Consistent marginals for a spin-½ chain of period two with YYX, YY and Z terms

Each cell n ∈ ℤ has two spins ½, with Pauli matrices (Xₙ, Yₙ, Zₙ) and (X′ₙ, Y′ₙ, Z′ₙ), and

H = Σₙ [−YₙY′ₙXₙ₊₁ + Y′ₙYₙ₊₁ − 0.5 Zₙ].

Bound the ground-state energy per cell, e, by requiring a cluster's density matrix to look translation invariant.

Gaps and percentages come from the printed, rounded numbers.

On the consecutive sites 1′, 2, 2′, 3, 3′, 4 (written 1′…4), sharing each term equally among its copies gives

K = −(1/2) (Y₂Y′₂X₃ + Y₃Y′₃X₄) + (1/3) (Y′₁Y₂ + Y′₂Y₃ + Y′₃Y₄) − (1/6) (Z₂ + Z₃ + Z₄),

whose translates add up to H. The lowest of the 64 levels of K is −1.5231. So e ≥ −1.5231 (bounds are verified and rounded outwards). Averaged over translations, the true state has the same reduced density matrix (marginal) on sites 1′…3 and on 2′…4, and minimizing ⟨K⟩ under that condition raises the bound to −1.4220. To see what matters, each row below requires one more operator to have the same mean on all its copies in the cluster. Each was picked for its gain and simplicity, from up to 13 tried at that step. Any last rows that gained almost nothing are left out.

operator | copies' means in the previous optimal density matrix | e ≥ | part of the full gain so far
Y′ₙYₙ₊₁ | −0.93, −0.70, −0.67 | −1.4936 | 29%
Zₙ | 0.57, 0.22, 0.27 | −1.4476 | 75%

The multipliers of these conditions add terms that cancel between translates. Rounded, they give the certificate

K′ = −0.5 Y₂Y′₂X₃ − 0.5 Y₃Y′₃X₄ + 0.5 Y′₂Y₃ + 0.5 Y′₃Y₄ − 0.25 Z₃ − 0.25 Z₄.

The cluster also holds site 1′, which this operator leaves free but the sectors count. The lowest of the 64 levels of K′ is −1.4496. The lowest is a root of 16λ⁴ − 36λ² + 5. So e ≥ −1.4496. The last row's −1.4476 uses the multipliers before rounding, and the full −1.4220 uses all the conditions, in separate certificates.

On sites 1…4, equal shares give −1.5073, and equal marginals on 1…3 and on 2…4 give −1.4193.

operator | copies' means in the previous optimal density matrix | e ≥ | part of the full gain so far
Zₙ | 0.86, 0.24, 0.23, 0.28 | −1.4392 | 77%
YₙY′ₙXₙ₊₁ | 0.58, 0.43, 0.56 | −1.4351 | 82%

Rounded, the multipliers of these conditions give

K″ = −0.3 Y₁Y′₁X₂ − 0.4 Y₂Y′₂X₃ − 0.3 Y₃Y′₃X₄ + 0.3 Y′₁Y₂ + 0.4 Y′₂Y₃ + 0.3 Y′₃Y₄ − 0.2 Z₂ − 0.2 Z₃ − 0.1 Z₄.

The lowest of the 128 levels of K″ is −1.4382. So e ≥ −1.4382. The last row's −1.4351 uses the multipliers before rounding, and the full −1.4193 uses all the conditions, in separate certificates.

Matrix-product states of bond dimension χ give e ≤ −1.384 (χ = 2), −1.41648 (χ = 4) and −1.41652 (χ = 8 to 32). The best product state found has −1.37053, so the correlation energy is about 0.04599. The table's three lower bounds impose no condition, equal means for the terms of H, and equal marginals. The gap from the third to −1.41652 is given relative to the correlation energy.

best cluster tried of each length | states | no condition | terms of H | marginals | gap | time
1, 1′, 2 | 8 | −1.625 | −1.5 | −1.5 | 182% | 0.02 s
1…2′ | 16 | −1.625 | −1.5 | −1.5 | 182% | 0.01 s
1…3 | 32 | −1.543 | −1.4476 | −1.446 | 64% | 0.02 s
1′…4 | 64 | −1.5231 | −1.4476 | −1.4220 | 12% | 0.05 s
1…4 | 128 | −1.5073 | −1.435 | −1.4193 | 6.0% | 0.3 s
1′…5 | 256 | −1.491 | −1.435 | −1.41747 | 2.1% | 4 s

Hence −1.41747 ≤ e ≤ −1.41652. The lower bound comes from the marginals on sites 1′…5, by a separate certificate that is not printed. On sites 1′…5, operators outside H close 95% of the gap left at −1.435.

uncertified mean | optimum on 6 spins | on 8 | trial state
YₙY′ₙXₙ₊₁ | 0.493 | 0.481 | 0.477
Y′ₙYₙ₊₁ | −0.773 | −0.780 | −0.783
Zₙ | 0.311 | 0.313 | 0.312

The optimum has entropy 1.00 bits on sites 1′…4 but 1.15 on 1′…3, a drop that no translation-invariant state can have. On 1′…5 the drop is 0.14 bits.

With coefficient g on O = Zₙ, equal marginals within sites 1…4 and freshly optimized trial states with χ ≤ 16 give:

g | e ≥ | e ≤ | product state | gap | ⟨O⟩ at the optimum | in the trial state
−0.25 | −1.3614 | −1.3573 | −1.3170 | 10% | 0.155 | 0.160
−0.5 | −1.4193 | −1.41652 | −1.37053 | 6.0% | 0.307 | 0.312
−0.75 | −1.5140 | −1.5121 | −1.4580 | 3.5% | 0.448 | 0.450
−1 | −1.6413 | −1.6399 | −1.5768 | 2.2% | 0.567 | 0.568
−1.5 | −1.97053 | −1.96952 | −1.89352 | 1.3% | 0.736 | 0.736